Replacing the long-range repulsion in a C₁₂H₁₂ hydrocarbon with one square by a short-range lower bound

The molecule is C₁₂H₁₂, with the SMILES C=CC=CC=C1C(=C)C=C1C=C. Its 12 carbons, numbered in that order, have one π orbital each, and the 12 bonds are 1–2–…–8, 9–10–11–12, 6–10 and 7–9. The Hamiltonian is H = −Σ tᵢⱼhᵢⱼ + U Σ nᵢ↑nᵢ↓ + Σ Vᵢⱼ(nᵢ − 1)(nⱼ − 1), where hᵢⱼ = Σσ (c†ᵢσ cⱼσ + h.c.) hops along a bond. The hopping tᵢⱼ is 2.2 eV on 2–3, 4–5, 6–7, 6–10, 7–9 and 10–11, and 2.6 eV on the other bonds, with U = 11.26 eV. The geometry is idealized as flat, with bonds of 1.4 Å, regular rings, radial bonds from the rings and 120° angles in the chains; 1–2–3–4, 2–3–4–5, 3–4–5–6, 4–5–6–10 and 6–10–11–12 are trans. The last sum has each pair of atoms once. At r Å apart, Vᵢⱼ is Ohno's form U/√(1 + (Ur/14.4)²) rounded to 0.01 eV, which at the shortest distances gives 7.59 eV at 1.40 Å, 6.11 eV at 1.98 Å and 5.25 eV at 2.425 Å.

E₀ is the lowest energy of this finite Pariser–Parr–Pople model with 12 π electrons. How much of the repulsion can a short-range model keep, while staying below it as an operator?

Bounds are rounded outwards (lower ones down, upper ones up), and the uniform repulsion W is rounded down. Errors come from the printed numbers.

Up to one-body terms the repulsion is ½Σᵢⱼ Vᵢⱼnᵢnⱼ, with Vᵢᵢ = U. Some of its rows are:
atom 1: 11.26, 7.59, 5.25, 3.67, 2.87, 2.31, 2.10, 2.15, 1.79, 1.91, 1.74, 1.49
atom 2: 7.59, 11.26, 7.59, 5.25, 3.67, 2.87, 2.60, 2.69, 2.13, 2.27, 2.00, 1.68
atom 3: 5.25, 7.59, 11.26, 7.59, 5.25, 3.67, 3.08, 2.99, 2.50, 2.79, 2.44, 1.98
atom 4: 3.67, 5.25, 7.59, 11.26, 7.59, 5.25, 4.30, 4.06, 3.24, 3.60, 2.93, 2.32
atom 5: 2.87, 3.67, 5.25, 7.59, 11.26, 7.59, 4.99, 3.98, 3.98, 4.99, 3.98, 2.93
atom 6: 2.31, 2.87, 3.67, 5.25, 7.59, 11.26, 7.59, 4.99, 6.11, 7.59, 4.99, 3.60

Put xᵢ = nᵢ − 1, so that Σxᵢ = 0; all eigenvalues below are on such neutral vectors. If V − W is positive semidefinite on them, dropping ½x·(V − W)x can only lower the energy. This is Onsager's argument, and it leaves the repulsion W and a one-body potential. The simpler model's ground state, tried in the full H, also gives an upper bound. A uniform on-site W can be as large as V's least eigenvalue, 1.679 eV, whose charge pattern is (−0.002, 0.02, 0.02, −0.10, 0.28, −0.54, 0.44, −0.13, −0.32, 0.49, −0.24, 0.10). With W = 1.67 eV, the dropped term's mean in H's numerical ground state is spread over V's eigenvectors as follows.

eigenvalue v | ⟨x²⟩ along it | ½(v − 1.67)⟨x²⟩
1.679 | 0.6828 | 0.003
2.443 | 0.6655 | 0.257
2.557 | 0.5993 | 0.266
2.836 | 0.5311 | 0.310
3.684 | 0.5287 | 0.532
4.254 | 0.5428 | 0.701
5.731 | 0.2559 | 0.520
7.406 | 0.2143 | 0.615
10.637 | 0.1390 | 0.623
13.810 | 0.0713 | 0.433
22.371 | 0.0443 | 0.459

A small semidefinite program then chooses, for each of three ranges, a W that is positive semidefinite on neutral vectors and makes that mean nearly least, and V − W ⪰ 0 is checked exactly after rounding. The longest-ranged W is not shown. The table has each entry where some W isn't 0.

atom or pair | V | W on-site | W up to one bond
1 | 11.26 | 5.49 | 6.15
2 | 11.26 | 1.09 | 4.63
3 | 11.26 | 3.25 | 2.78
4 | 11.26 | 1.85 | 3.52
5 | 11.26 | 2.58 | 4.05
6 | 11.26 | 1.41 | 2.54
7 | 11.26 | −0.02 | 4.27
8 | 11.26 | 5.73 | 5.54
9 | 11.26 | 3.10 | 4.00
10 | 11.26 | 1.06 | 3.16
11 | 11.26 | 1.07 | 5.44
12 | 11.26 | 4.74 | 6.38
1–2 | 7.59 | 0 | 2.00
2–3 | 7.59 | 0 | 0.87
3–4 | 7.59 | 0 | 0.26
4–5 | 7.59 | 0 | 1.28
5–6 | 7.59 | 0 | 0.49
6–7 | 7.59 | 0 | 0.83
6–10 | 7.59 | 0 | 0.62
7–8 | 7.59 | 0 | 1.83
7–9 | 7.59 | 0 | 1.00
9–10 | 7.59 | 0 | 0.52
10–11 | 7.59 | 0 | 1.44
11–12 | 7.59 | 0 | 2.47

Each interacting model's energy is certified by Barta's inequality in Lieb's cone of spin-reflection-positive states, in about 6.5 s. The best determinant found, which breaks spin symmetry with |n↑ − n↓| up to 0.26, gives −24.116 eV, which is 1.959 eV above the last row's upper bound. Errors are measured from that bound, as shares of this correlation energy.

W | largest eigenvalue of V − W | dropped term's mean in H's state | Σ⟨nᵢ↑nᵢ↓⟩ in the simpler model | E₀ ≥ | E₀ ≤ | lower bound's error
none (Hartree) | 22.37 | 8.288 | 3.00 | −36.377 | −23.746 | 526%
uniform on-site | 20.70 | 4.719 | 2.64 | −31.667 | −24.935 | 285%
on-site | 19.91 | 2.896 | 2.41 | −29.509 | −25.334 | 175%
up to one bond | 16.07 | 1.636 | 2.32 | −27.924 | −25.793 | 94%
up to two bonds | 9.09 | 0.537 | 2.19 | −26.644 | −26.038 | 29%
all of V | 0.00 | 0.000 | 2.14 | −26.076 | −26.075 | –

Cutting V off in the fluctuations x, while keeping the one-body potential, isn't safe. Taking U alone or U and the bonds' Vᵢⱼ as W leaves least eigenvalues of −9.58 and −10.07 eV in V − W, and gives energies of about −15.159 and −35.635 eV, the first of which is above E₀.